The one-dimensional soft-Coulomb model of He₂²⁺

Two electrons on a continuous line repel by w(r) = 1/√(r² + 0.25), in atomic units. Fixed nuclei of charges 2 and 2 at x = −2.5 and 2.5 attract each with v(x) = −2/√((x + 2.5)² + 0.25) − 2/√((x − 2.5)² + 0.25). E is the lowest singlet, and E′ the lowest triplet. Nuclear repulsion is not included.

Bounds, including those on v, orbital energies and Onsager's cost, are rounded outwards (lower ones down, upper ones up). Tabulated gaps come from the printed numbers.

Cutting the line at ±7 with Neumann conditions can only lower E, and v ≥ −0.652 outside. With one or two electrons out there, their repulsion dropped and the rest bounded as below, the energy is at least −3.085 − 0.652 = −3.737 or −2 × 0.652 = −1.304. So a lower bound for |x| < 7 holds on the whole line, up to −3.737.

At the nuclei, v(2.5) = −2/√25.25 − 4 = −4.398. Inside the cuts, orbitals 1 to 3 have energies of at least −3.085, −3.082, −1.637. Dropping w gives E ≥ −2 × 3.085 = −6.170.

Onsager: w is positive definite, so the two electrons with countercharges 0.8 and 0.8 at −2.5 and 2.5 have energy ≥ 0, self-terms included. In place of their repulsion, v becomes −1.2/√((x + 2.5)² + 0.25) − 1.2/√((x − 2.5)² + 0.25), at a cost of ½(2 + 0.8² + 0.8²)w(0) + 0.64w(5) ≤ 3.408. The new levels inside the cuts give E ≥ −2 × 1.717 − 3.408 = −6.842, worse than dropping w.

A preliminary trial state gives E ≤ −5.96. Bazley's inequality w ≥ P[P(w + c)⁻¹P]⁻¹P − c holds for any projection P and shift c > 0. If P keeps the orbital products with energy under the cutoff −5.96 + c, all others stay at or above −5.96, and a finite matrix gives the bound. For the orbitals (1,1) alone, ⟨w⟩ ≈ 0.791 would become 1/0.4718 − 1.5 ≈ 0.620 at c = 1.5. The cutoff −4.46 keeps seven singlets and gives −5.961. The final trial state's main configurations in the first eight orbitals have these uncertified weights.
orbitals | energy | in that matrix's lowest state | in the final trial state
(1,1) | −2 × 3.085 = −6.170 | 0.5033 | 0.5032
(2,2) | −2 × 3.082 = −6.164 | 0.4962 | 0.4963
(1,3) | −3.085 − 1.637 = −4.722 | 0.0003 | 0.0003
all others | – | 0.0002 | 0.0002

Rayleigh–Ritz with walls at ±7 gives upper bounds, and gaps are relative to w's effect, 0.210.
c | cutoff | Neumann states | lower | upper | gap | time
1.5 | −4.46 | 7 | −5.960526 | −5.960453 | 0.035% | 40 ms
3 | −2.96 | 19 | −5.960502 | −5.960490 | 0.0057% | 40 ms
5 | −0.96 | 50 | −5.9605004 | −5.9604980 | 0.0011% | 40 ms
So −5.9605004 ≤ E ≤ −5.9604980. Even without w, the enclosures of the orbital energies would leave a gap of 1.6×10⁻⁶. The trial state has ⟨w⟩ ≈ 0.205 and largest natural occupations 1.007, 0.993, under 0.001, under 0.001, with 1.00 and 1.00 electrons nearest to x = −2.5 and 2.5.

The same method encloses the other state.
state | bound without w (inside the cuts) | main orbitals and weight | lower | upper | minus E
lowest triplet | −6.167 | (1,2), over 99% | −5.9604939 | −5.9604850 | [0.0000041, 0.0000154]

Moving the two nuclei gives:
distance | nuclear repulsion | that plus E | E′ − E (≥ 0 by Lieb–Mattis)
4 | 4w(4) = 0.9923 | [−5.12078, −5.12077] | [0.00032, 0.00034]
4.5 | 4w(4.5) = 0.8835 | [−5.14465, −5.14464] | [0.00004, 0.00007]
5 | 4w(5) = 0.79602975 | [−5.1644707, −5.1644682] | [0.0000041, 0.0000154]
5.5 | 4w(5.5) = 0.7243 | [−5.18107, −5.18106] | [0, 0.00001]
6.5 | 4w(6.5) = 0.6136 | [−5.20718, −5.20717] | [0, 0.00001]
The total falls at each step outwards.